Inner projections for two electrons on a 4-sphere

Two electrons on the surface of a 4-sphere in ℝ⁵ have H = −½(∇₁² + ∇₂²) + V, with V = 20/r along the chord r, for unit radius. For a radius of 20 bohr the energy is E/400 hartree. E is the lowest level of symmetry ³D°, whose states are functions of r times (x₁y₂ − x₂y₁)(z₁ + z₂) + (x₁z₂ − x₂z₁)(y₁ + y₂).

Bounds are rounded outwards (lower ones down, upper ones up). Gaps come from the printed numbers.

Write the state as f(r) times the free state with orbital momenta 1 and 2. On f, H = 7 + K + V, and means ⟨…⟩ have the weight r⁵(4 − r²)³ on [0, 2]. Here Krᵏ = ¼k(k + 12) rᵏ − k(k + 4) rᵏ⁻², so Kr = −5/r + (13/4)r and Kr² = −12 + 7r². Its levels are 0, 7, 16, 27, … ⟨Krᵏ⟩ = 0 and ⟨r⟩ = 1280/1001 give ⟨r⁻¹⟩ = 64/77, ⟨r²⟩ = 12/7, ⟨r³⟩ = 1024/429, ⟨r⁴⟩ = 24/7 and ⟨r⁵⟩ = 12288/2431.

Schwarz's inequality gives V ≥ |g⟩⟨g|/⟨g²/V⟩ for any g. Choosing g = (K − ε)f makes this weaker repulsion solvable: it lifts as many of K's levels above ε as the quadratic form G = ⟨fg⟩ + ⟨g²/V⟩ has negative directions. Try f = 1 + 4r, with Kf = −20/r + 13r and 1/V = r/20:
⟨f²⟩ = ⟨1 + 8r + 16r²⟩ = 1 + 10240/1001 + 192/7 = 38697/1001
⟨f Kf⟩ = ⟨−20/r − 80 + 13r + 52r²⟩ = −1280/77 − 80 + 1280/77 + 624/7 = 64/7
⟨rf²⟩ = ⟨r + 8r² + 16r³⟩ = 1280/1001 + 96/7 + 16384/429 = 22816/429
⟨rf Kf⟩ = ⟨−20 − 80r + 13r² + 52r³⟩ = −20 − 102400/1001 + 156/7 + 4096/33 = 72400/3003
⟨r(Kf)²⟩ = ⟨400/r − 520r + 169r³⟩ = 25600/77 − 51200/77 + 13312/33 = 16384/231.
So G ≈ 12.689 − 41.069ε + 2.6592ε², negative from 0.315 to 15.129. K's next level is 7, so this proves only E − 7 ≥ 7. This f has the exact cusp, so (K + V)f = 80 + 13r, with mean 15.39013 and variance 4.99. Temple's bound would need a mean below the free level 7.

At ε = 14.913, two levels must be lifted:
f = 1 + 0.36r − 0.74r²
g = −1.8/r − 6.033 − 4.19868r + 5.85562r²
⟨fg⟩ ≈ −1.928
⟨g²/V⟩ ≈ 0.9576;
f = 1 − 2.6r + 11r²
g = 13/r − 146.913 + 30.3238r − 87.043r²
⟨fg⟩ ≈ ⟨13/r − 180.713 + 555.2976r − 1781.9279r² + 559.8736r³ − 957.473r⁴⟩ ≈ −4460.947
⟨g²/V⟩ ≈ ⟨8.45/r − 190.9869 + 1118.5924r − 558.65194r² + 1324.7515r³ − 263.94745r⁴ + 378.82419r⁵⟩ ≈ 4460.710.
G ≈ [[−0.9704, 0.00956], [0.00956, −0.237]] is negative definite, so E − 7 ≥ 14.913. Bazley's projection on 1, 2, 4, 8 and 16 of K's eigenfunctions gives 7.000, 14.91361, 14.914264, 14.9142770 and 14.91428011.

Building f from the first n of 1, r, r², …, with Rayleigh–Ritz in the same, encloses E − 7. Gaps are relative to V's shift of this level, about 14.9.
n | lower | upper | gap | time
2 | 14.89 | 15.03 | 0.94% | 10 ms
3 | 14.9137 | 14.9164 | 0.018% | 20 ms
4 | 14.9142758 | 14.9142845 | 5.8×10⁻⁵% | 20 ms
6 | 14.91428033804 | 14.91428033806 | 1.3×10⁻¹⁰% | 20 ms
So 21.91428033804 ≤ E ≤ 21.91428033806.